Temple's bound by hand for the lowest S level of charges −1, −1, +5 with masses 2, 1, ∞

Particles 1, 2 and 3 have charges −1, −1, +5 and masses 2, 1, ∞, and move in continuous space. With ħ = 1,
H = p₁²/4 + p₂²/2 − 5/r₁ − 5/r₂ + 1/r₁₂,
where r₁ and r₂ are measured from particle 3.
The S sector has L = 0 and even parity. Its continuum starts at E∞ = −25, the 1s energy of the pair (1, 3). Enclose its lowest level E₁ with a single exponential, relative to the binding energy B = E∞ − E₁.

Bounds are rounded outwards (lower ones down, upper ones up). Gaps and the final percentages come from the printed numbers.

The next level. Removing the positive term 1/r₁₂ lowers the first levels to −37.5 (1s1s) and −28.125 (1s2s), so, rounding down, E₂ ≥ −28.13. With no level in between, (H − E₁)(H + 28.13) ≥ 0, which is Temple's E₁ ≥ ⟨H⟩ − σ²/(−28.13 − ⟨H⟩) for a state with ⟨H⟩ < −28.13 and variance σ².

An uncorrelated function. Take φ = exp(−10r₁ − 4.6r₂), with θᵢ the angle at particle i:
Hφ/φ = −35.58 − 0.4/r₂ + 1/r₁₂.
Here ⟨1/r₂⟩ = 4.6 and ⟨1/r₁₂⟩ ≈ 3.8306, so ⟨H⟩ ≈ −35.5800 − 1.8400 + 3.8306 = −33.5894, which rounds up to −33.589. Also ⟨1/r₁₂²⟩ ≈ 25.732, ⟨1/r₂²⟩ = 42.32 and ⟨1/(r₂r₁₂)⟩ = 130134/5329. The covariances of 1/r₂ and 1/r₁₂ are
[21.16, 6.799; 6.799, 11.06].
Weighted by the coefficients in Hφ/φ, the diagonal gives 3.39 + 11.06 and the cross terms −5.44, so σ² ≈ 9.01. Subtracting 9.01/5.459 gives −35.24 ≤ E₁ ≤ −33.589.

A correlated function. Take φ = exp(−10r₁ − 5r₂ + 0.45r₁₂):
Hφ/φ ≈ −37.6519 + 0.325/r₁₂ + 2.25 cos θ₁ + 2.25 cos θ₂.
Here ⟨1/r₁₂⟩ ≈ 3.719, ⟨cos θ₁⟩ ≈ 0.4169 and ⟨cos θ₂⟩ ≈ 0.8338, so ⟨H⟩ ≈ −37.6519 + 1.2087 + 0.9380 + 1.8761 = −33.6291, which rounds up to −33.629. The covariances of 1/r₁₂, cos θ₁ and cos θ₂ are
[10.1, −0.185, −0.370; −0.185, 0.276, −0.0370; −0.370, −0.0370, 0.0829].
Weighted by the coefficients in Hφ/φ, the diagonal gives 1.07 + 1.40 + 0.42 and the cross terms −1.19, so σ² ≈ 1.70. Subtracting 1.70/5.499 gives −33.939 ≤ E₁ ≤ −33.629.

For scale, a separate calculation with 91 Hylleraas terms gives −33.676483 ≤ E₁ ≤ −33.676434, whose upper end gives B ≈ 8.68. These are several choices of exp(−αr₁ − βr₂ + γr₁₂), some tuned on a coarse grid:
choice | α, β, γ | E₁ ≤ | σ² | E₁ ≥ | gap/B
hydrogenic | 10, 5, 0 | −33.425 | 12.4 | −35.77 | 0.27
tuned for ⟨H⟩ at γ = 0 | 9.8, 4.4, 0 | −33.624 | 10.0 | −35.45 | 0.21
tuned for Temple at γ = 0 | 10, 4.6, 0 | −33.589 | 9.01 | −35.24 | 0.19
tuned for ⟨H⟩ | 10, 4.6, 0.3 | −33.661 | 2.93 | −34.191 | 0.061
tuned for Temple | 10, 5, 0.45 | −33.629 | 1.70 | −33.939 | 0.036
exact cusps | 10, 5, 2/3 | −33.618 | 3.14 | −34.191 | 0.066

One more term, ψ = (1 + t f) exp(−10r₁ − 5r₂ + 0.45r₁₂), with t chosen for the lower bound:
f | t | E₁ ≤ | σ² | E₁ ≥ | gap/B
r₁₂² | −0.14 | −33.6068 | 1.62 | −33.903 | 0.034
r₁r₂ cos θ₃ | 0.56 | −33.640 | 1.06 | −33.833 | 0.022
r₂ | 0.089 | −33.645 | 1.473 | −33.913 | 0.031
r₂² | 0.48 | −33.653 | 1.315 | −33.892 | 0.028
The table leaves out f = r₁₂, (r₁ − r₂)², r₁r₂, r₁ and (r₁₂ − r₂), each of which removes under 3% of the lower bound's error. For f = r₁r₂ cos θ₃, in Lehmann's form, E₁ ≥ −28.13 + ‖(H + 28.13)ψ‖²/⟨ψ|H + 28.13|ψ⟩ ≈ −28.13 − (31.944 − 1.9637t + 1.6090t²)/(5.4992 + 0.020816t − 0.042750t²), which at t = 0.56 is at least −33.833.

Measured from −33.676434, that function's upper bound is 0.42% of B higher and its lower bound 1.8% lower, against 44% without repulsion.